The vertical singlet–triplet gap of HNCl⁺, by partitioning

HNCl⁺ lies in the yz plane, with z pointing from N to Cl and H on the +y side. It has N–H = 1.05 Å, N–Cl = 1.55 Å and ∠HNCl = 135°. Ĥ is the Coulomb Hamiltonian of 12 electrons (12 more are frozen) in 9 orbitals: 6a′² 7a′² 8a′² 2a″² 9a′² 10a′¹ 3a″¹ of Hartree–Fock (ROHF) in cc-pVDZ, and the 2 virtual combinations closest to the STO-3G space. Its rounded integrals define a finite-basis problem, not the continuum one. Energies are in mEh, with totals counted from E(ROHF) = −514.090 Eh. The spin-averaged Fock levels are 6a′ −1628, 7a′ −1299 (43% on N), 8a′ −1021 (51% on Cl), 2a″ −853 (85% on Cl), 9a′ −848 (85% on Cl), 10a′ −564 (80% on N), 3a″ −520 (85% on N), 11a′ 6 (48% on Cl) and 12a′ 242 (51% on H). Percentages are uncertified weights of orbitals on atoms and, below, of vectors in excitations i → a of the ROHF determinant (only the largest are listed). The active orbitals are then relaxed to minimize the mean energy of the two states below (CASSCF), and keep their names.

Bound G = E(triplet) − E(singlet) between the lowest states of each spin in these orbitals (labels in Cs), from growing sets of perturbatively selected configurations. Bounds are rounded outwards. Widths are taken from the printed bounds; other table entries, intermediate steps and diagnostics use unrounded values.

As an exception, the bounds on G come from the printed bounds on the two energies. The Ritz bound U is rounded up.

Each set starts from the heaviest configuration in its spin's lowest state, as found by an untimed diagonalization. The kept configurations give a Ritz bound U, with residual r. Replacing Ĥ's block among the others by anything smaller gives a lower bound, as a small Schur complement. Two choices are a flat floor q, and a scaled diagonal U + κ(D − U), with D each configuration's mean energy. The best q and κ are found from that whole block, and proved by Cholesky factorizations. For small r, the scaled bound is usually about U − e₂/κ, where e₂ = Σr²/(D − U) is the second-order correction.

The singlet (1316 ¹A′ states) starts from 3a″ → 10a′. Left outside is a state that is 80% 10a′ → 3a″, too low for a useful κ. With a residual norm of 392.41 and q = 35, the flat bound is 45.30 − √(10.30² + 392.41²) ≈ −347.3.
kept | ms | U | ‖r‖ | q | flat bound | e₂ | κ | scaled bound | state that limits κ
1 | 540 | 55.7 | 392 | 35 | −347.3 | – | – | – | 80% 10a′ → 3a″
6 | 1000 | 7.9 | 356 | 227 | −268.6 | 72.9 | 0.39 | −149.2 | 56% 9a′ → 3a″
25 | 1000 | −29.1 | 252 | 227 | −198.4 | 30.7 | 0.42 | −98.3 | 68% 9a′ → 3a″
91 | 950 | −53.5 | 145 | 250 | −156.0 | 7.58 | 0.48 | −71.8 | 47% 9a′ → 3a″
242 | 960 | −59.9 | 73.8 | 259 | −340.2 | 1.82 | 0.49 | −64.2 | 40% 9a′ → 3a″
592 | 2000 | −61.82 | 26.6 | 958 | −62.66 | 0.186 | 0.62 | −62.15 | 16% 8a′² 9a′² → 10a′ 3a″ 11a′ 12a′
With 242 kept, the scaled bound is 2.2 under the uncertified −62.028, and the flat one 280. Plain U − e₂ is no bound: with 25 kept it gives −59.8, above that −62.028.

The triplet (1722 ³A″ states) starts from ROHF's occupations. Its largest second-order terms are 6.51 (8a′ 9a′ → 10a′ 11a′), 6.04 (8a′ 2a″ → 3a″ 11a′) and 4.55 (2a″ 9a′ → 10a′ 3a″). With a residual norm of 357.72 and q = 103, the flat bound is 54.67 − √(48.33² + 357.72²) ≈ −307.
kept | ms | U | ‖r‖ | q | flat bound | e₂ | κ | scaled bound | state that limits κ
1 | 2300 | 6.4 | 358 | 103 | −306.3 | 83.6 | 0.27 | −194.1 | 75% 9a′ → 10a′
8 | 2200 | −7.7 | 331 | 118 | −282.1 | 65.7 | 0.33 | −157.8 | 72% 9a′ → 10a′
30 | 2100 | −30.3 | 285 | 245 | −218.0 | 43.5 | 0.49 | −113.6 | 28% 10a′ → 11a′
105 | 2000 | −62.5 | 145 | 255 | −155.8 | 9.90 | 0.54 | −82.1 | 22% 2a″² → 10a′ 11a′
312 | 2300 | −70.8 | 84.6 | 415 | −127.3 | 2.31 | 0.56 | −75.4 | 24% 2a″² → 10a′ 11a′
775 | 4700 | −73.06 | 32.4 | 989 | −74.20 | 0.298 | 0.64 | −73.57 | 9.6% 8a′ 2a″² → 10a′ 11a′ 12a′
With 312 kept, the scaled bound is 2.0 under the uncertified −73.389, and the flat one 54. Plain U − e₂ is no bound: with 105 kept it gives −72.40, above that −73.389. Ignoring the signs outside the kept 312, as Gershgorin's discs do, would cut κ from 0.56 to −0.65.

Factorizations show that no other symmetry of either spin in this space falls below its bound. Row by row, with the better lower bound, G lies in [−249.8, 353.7], [−165.7, 141.5], [−84.5, 68.0], [−28.6, 9.3], [−15.5, −6.6] and [−11.75, −10.91]. The last is [−0.320, −0.296] eV, with a width of 7.4% of the uncertified |G| = 11.36 mEh. In this space the triplet is lower, as row 5 is the first to show.

Varying ∠HNCl, with new orbitals and about 45% kept:
∠HNCl | singlet | energy | triplet | energy | G
90° | ¹A′, 73% 3a″ → 10a′ | [−71.21, −70.62] | ³A″, 91% ROHF's occupations | [−36.96, −36.08] | [33.66, 35.13]
110° | ¹A′, 81% 3a″ → 10a′ | [−83.80, −83.36] | ³A″, 90% ROHF's occupations | [−63.60, −62.80] | [19.76, 21.00]
130° | ¹A′, 82% 3a″ → 10a′ | [−68.72, −68.38] | ³A″, 91% ROHF's occupations | [−73.38, −72.84] | [−5.00, −4.12]
135° | ¹A′, 82% 3a″ → 10a′ | [−62.15, −61.82] | ³A″, 92% ROHF's occupations | [−73.57, −73.06] | [−11.75, −10.91]
150° | ¹A′, 81% 3a″ → 10a′ | [−39.43, −39.12] | ³A″, 92% ROHF's occupations | [−70.34, −69.94] | [−31.22, −30.51]
170° | ¹A′, 60% 3a″ → 10a′ | [−14.61, −14.43] | ³A″, 93% ROHF's occupations | [−64.16, −64.01] | [−49.73, −49.40]

So G falls at each step from 90° to 170°, and it has opposite signs at 110° and 130°.